Four spins coupled to one boson mode

X and Z are Pauli matrices, a string is a product of them, and a annihilates a boson. Enclose the lowest eigenvalue E₀ of
  (a) H = −Z₁Z₄ + Z₂Z₃ − X₁ − X₂ − 4X₃ − X₄ + 4a†a + (a + a†)(2Z₂ + 2Z₄)
  (b) H = −2Z₁Z₄ + Z₂Z₃ − X₁ − 4X₂ − X₃ − 3X₄ + a†a + (a + a†)(2Z₂ + Z₄)
  (c) H = Z₁Z₄ + Z₂Z₃ − 3X₁ − X₂ − 3X₃ − 3X₄ + a†a + (a + a†)(Z₂ + Z₄)
  (d) H = Z₁Z₄ − Z₂Z₃ − 3X₁ − 2X₂ − X₃ − X₄ + 2a†a + (a + a†)(Z₂ + Z₄)

Bounds are rounded outwards (lower ones down, upper ones up). Percentages come from the rounded numbers as printed.

(a) A mode of frequency ω that couples to a spin operator Q has ωa†a + (a + a†)Q = ω(a + Q/ω)†(a + Q/ω) − Q²/ω. The first term is nonnegative, and is dropped. Here Q²/ω is
  (2Z₂ + 2Z₄)²/4 = 2 + 2Z₂Z₄, for a
so H ≥ −2 + K, with K = −Z₁Z₄ + Z₂Z₃ − X₁ − X₂ − 4X₃ − X₄ − 2Z₂Z₄. On any set of mutually anticommuting strings P, Σ⟨P⟩² ≤ 1, because the operator Σ⟨P⟩P has the mean Σ⟨P⟩² and squares to that same number. These inequalities can be added with weights. The weighted sets
  3 × {Z₂Z₃, X₃}
  1 × {Z₁Z₄, X₁}
  1 × {X₂, Z₂Z₄}
  1 × {X₄, Z₂Z₄}
add up to ⟨Z₁Z₄⟩² + 3⟨Z₂Z₃⟩² + ⟨X₁⟩² + ⟨X₂⟩² + 3⟨X₃⟩² + ⟨X₄⟩² + 2⟨Z₂Z₄⟩² ≤ 6. By Cauchy–Schwarz, with each squared coupling divided by its coefficient in that sum,
  ⟨K⟩² ≤ 6·(1 + 1/3 + 1 + 1 + 16/3 + 1 + 4/2) = 70,
so E₀ ≥ −2 − √70 ≥ −10.3667.

For an upper bound, give the spins (⟨Z⟩, ⟨X⟩) = (0.6, 0.8), (0.96, 0.28), (−0.28, 0.96), (0.96, 0.28), so that ⟨Q⟩ is 3.84 for a. A coherent state with a = −⟨Q⟩/ω adds −⟨Q⟩²/ω, and ⟨H⟩ = −0.6·0.96 + 0.96·(−0.28) − 0.8 − 0.28 − 4·0.96 − 0.28 − 0.25·14.7456 = −9.7312.

Hence −10.3667 ≤ E₀ ≤ −9.7312, a gap of 6.5% of the trial energy's depth below the mean over all spin states with no bosons (at 0). Numerically (uncertified) E₀ ≈ −9.8974, so the lower bound has 74% of the slack.

(b) Here Q²/ω is
  (2Z₂ + Z₄)²/1 = 5 + 4Z₂Z₄, for a
so H ≥ −5 + K, with K = −2Z₁Z₄ + Z₂Z₃ − X₁ − 4X₂ − X₃ − 3X₄ − 4Z₂Z₄. The weighted sets
  1 × {Z₂Z₃, X₂}
  2 × {Z₂Z₃, X₃}
  2 × {Z₁Z₄, X₁}
  3 × {Z₁Z₄, X₄}
  7 × {X₂, Z₂Z₄}
  3 × {X₄, Z₂Z₄}
add up to 5⟨Z₁Z₄⟩² + 3⟨Z₂Z₃⟩² + 2⟨X₁⟩² + 8⟨X₂⟩² + 2⟨X₃⟩² + 6⟨X₄⟩² + 10⟨Z₂Z₄⟩² ≤ 18. By Cauchy–Schwarz,
  ⟨K⟩² ≤ 18·(4/5 + 1/3 + 1/2 + 16/8 + 1/2 + 9/6 + 16/10) = 651/5,
so E₀ ≥ −16.4106.

For an upper bound, give the spins (⟨Z⟩, ⟨X⟩) = (−0.8, 0.6), (−0.96, 0.28), (0.6, 0.8), (−0.96, 0.28), so that ⟨Q⟩ is −2.88 for a. Then ⟨H⟩ = −2·(−0.8)·(−0.96) + (−0.96)·0.6 − 0.6 − 4·0.28 − 0.8 − 3·0.28 − 8.2944 = −13.7664.

Hence −16.4106 ≤ E₀ ≤ −13.7664, a gap of 19% of the trial energy's depth below the mean over all spin states with no bosons (at 0). Numerically E₀ ≈ −13.8916, so the lower bound has 95% of the slack.

(c) Here Q²/ω is
  (Z₂ + Z₄)²/1 = 2 + 2Z₂Z₄, for a
so H ≥ −2 + K, with K = Z₁Z₄ + Z₂Z₃ − 3X₁ − X₂ − 3X₃ − 3X₄ − 2Z₂Z₄. The weighted sets
  3 × {Z₂Z₃, X₃}
  3 × {Z₁Z₄, X₁}
  1 × {X₂, Z₂Z₄}
  3 × {X₄, Z₂Z₄}
add up to 3⟨Z₁Z₄⟩² + 3⟨Z₂Z₃⟩² + 3⟨X₁⟩² + ⟨X₂⟩² + 3⟨X₃⟩² + 3⟨X₄⟩² + 4⟨Z₂Z₄⟩² ≤ 10. By Cauchy–Schwarz,
  ⟨K⟩² ≤ 10·(1/3 + 1/3 + 9/3 + 1 + 9/3 + 9/3 + 4/4) = 350/3,
so E₀ ≥ −2 − 5√42/3 ≥ −12.8013.

For an upper bound, give the spins (⟨Z⟩, ⟨X⟩) = (0.28, 0.96), (−0.96, 0.28), (0.28, 0.96), (−0.8, 0.6), so that ⟨Q⟩ is −1.76 for a. Then ⟨H⟩ = 0.28·(−0.8) + (−0.96)·0.28 − 3·0.96 − 0.28 − 3·0.96 − 3·0.6 − 3.0976 = −11.4304.

Hence −12.8013 ≤ E₀ ≤ −11.4304, a gap of 12% of the trial energy's depth below the mean over all spin states with no bosons (at 0). Numerically E₀ ≈ −11.5349, so the lower bound has 92% of the slack.

(d) Here Q²/ω is
  (Z₂ + Z₄)²/2 = 1 + Z₂Z₄, for a
so H ≥ −1 + K, with K = Z₁Z₄ − Z₂Z₃ − 3X₁ − 2X₂ − X₃ − X₄ − Z₂Z₄. The weighted sets
  1 × {Z₂Z₃, X₂}
  1 × {Z₂Z₃, X₃}
  3 × {Z₁Z₄, X₁}
  1 × {X₂, Z₂Z₄}
  1 × {X₄, Z₂Z₄}
add up to 3⟨Z₁Z₄⟩² + 2⟨Z₂Z₃⟩² + 3⟨X₁⟩² + 2⟨X₂⟩² + ⟨X₃⟩² + ⟨X₄⟩² + 2⟨Z₂Z₄⟩² ≤ 7. By Cauchy–Schwarz,
  ⟨K⟩² ≤ 7·(1/3 + 1/2 + 9/3 + 4/2 + 1 + 1 + 1/2) = 175/3,
so E₀ ≥ −1 − 5√21/3 ≥ −8.6377.

For an upper bound, give the spins (⟨Z⟩, ⟨X⟩) = (−0.28, 0.96), (0.8, 0.6), (0.6, 0.8), (0.8, 0.6), so that ⟨Q⟩ is 1.6 for a. Then ⟨H⟩ = (−0.28)·0.8 − 0.8·0.6 − 3·0.96 − 2·0.6 − 0.8 − 0.6 − 0.5·2.56 = −7.464.

Hence −8.6377 ≤ E₀ ≤ −7.464, a gap of 16% of the trial energy's depth below the mean over all spin states with no bosons (at 0). Numerically E₀ ≈ −7.9250, so the lower bound has 61% of the slack.